Chiral XY chain with a biquadratic coupling in the potential 0.3(1 − cos x) + 0.2(1 − cos 3x)

An infinite classical chain has planar spins at angles xᵢ, and H = Σ [W(xᵢ₊₁ − xᵢ) + V(xᵢ)], with W(d) = 1 − cos(d − a) + 0.2(1 − cos 2d) and V(x) = 0.3(1 − cos x) + 0.2(1 − cos 3x). Bound the least energy per site, E₀, over all configurations and mean twists, for a = 45°, 55°, 95°, 115°, 140° and 155°.

Bounds are rounded outwards (lower ones down, upper ones up). Gaps come from the printed bounds.

Give the link from x to y the energy W(y − x) + (V(x) + V(y))/2 + u(y) − u(x). For any bounded u the last two terms telescope, so the cheapest link bounds E₀ from below. The symmetry (x, y) → (−y, −x) allows an odd u, so take u = Σ bₘ sin mx, with m = 1 to n. A linear program chooses the bₘ, and interval arithmetic on a refined grid, with a bound on the curvature between its points, proves each minimum. By periodicity only |y − x − a| ≤ π matters.

For a = 45°, the trial state, from a search of periodic ones, has every x = 0°. It gives E₀ ≤ 0.29290, while states with mean steps of 51.4° and 60° lie 117% and 138% higher (such comparisons use unrounded energies, and omit rivals with periods over 7 sites, which can lie closer or slightly lower). With u = 0 a cheapest link runs from about −10° to 10°, and changes sin x by 0.35, which a chain cannot do on average. Percentages are relative to the upper bound.

n | bₘ | lower bound | gap
0 | – | 0.171 | 42%
1 | 0.679 | 0.29269 | 0.072%

For a = 55°, the trial state has every x = 0°. It gives E₀ ≤ 0.42643, while states with mean steps of 51.4° and 60° lie 51% and 60% higher. With u = 0 a cheapest link runs from about −12° to 12°, and changes sin x by 0.42.

n | bₘ | lower bound | gap
0 | – | 0.253 | 41%
1 | 0.52 | 0.4029 | 5.5%
2 | 0.6, 0.1 | 0.42632 | 0.026%

For a = 95°, the trial state takes x = 0°, 115.5°, 244.5° and repeats 360° further on, a mean step of 120°. It gives E₀ ≤ 0.68677, while states with mean steps of 102.9° and 90° lie 2.7% and 4.7% higher. With u = 0 a cheapest link runs from about 0° to 110°, and changes sin x by 0.94. A step is skipped if the linear program's unrounded optimum gains under 0.1% on the step before.

n | bₘ | lower bound | gap
0 | – | 0.6019 | 12%
1 | 0.0905 | 0.68195 | 0.70%
2 | – | gains under 0.1% | –
3 | 0.0720, −0.0106, −0.0298 | 0.68671 | 0.0087%

For a = 115°, the trial state takes x = 115.8°, 244.2°, 360° and repeats 360° further on, a mean step of 120°. It gives E₀ ≤ 0.59745, while states with mean steps of 102.9° and 144° lie 17% and 18% higher. With u = 0 a cheapest link runs from about −121° to 8°, and changes sin x by 1.0.

n | bₘ | lower bound | gap
0 | – | 0.5087 | 15%
1 | 0.063 | 0.5690 | 4.8%
2 | – | gains under 0.1% | –
3 | 0.0704, −0.0130, 0.0832 | 0.59743 | 0.0033%

For a = 140°, the trial state takes x = 39.8°, 214.1°, 360°, 505.9°, 680.2°, 827.8°, 972.2° and repeats 1080° further on, a mean step of 154.3°. It gives E₀ ≤ 0.57326, while states with mean steps of 144° and 120° lie 2.6% and 14% higher. With u = 0 a cheapest link runs from about −130° to 16°, and changes sin x by 1.0.

n | bₘ | lower bound | gap
0 | – | 0.429 | 25%
1 | 0.04 | 0.469 | 18%
2 | 0.032, −0.017 | 0.470 | 18%
3 | 0.027, −0.042, 0.070 | 0.5517 | 3.8%
5 | not listed | 0.5575 | 2.7%
8 | not listed | 0.57314 | 0.021%

For a = 155°, the trial state has 13 relaxed values of x (not listed) and repeats 2160° further on, a mean step of 166.2°. It gives E₀ ≤ 0.52126, while states with mean steps of 154.3° and 180° lie 4.3% and 6.0% higher. With u = 0 a cheapest link runs from about −134° to 20°, and changes sin x by 1.1.

n | bₘ | lower bound | gap
0 | – | 0.415 | 20%
1 | 0.029 | 0.4444 | 15%
2 | 0.0217, −0.0204 | 0.4458 | 14%
3 | 0.016, −0.046, 0.037 | 0.5014 | 3.8%
5 | not listed | 0.5072 | 2.7%
8 | not listed | 0.51813 | 0.60%

The lower bounds took 6 s.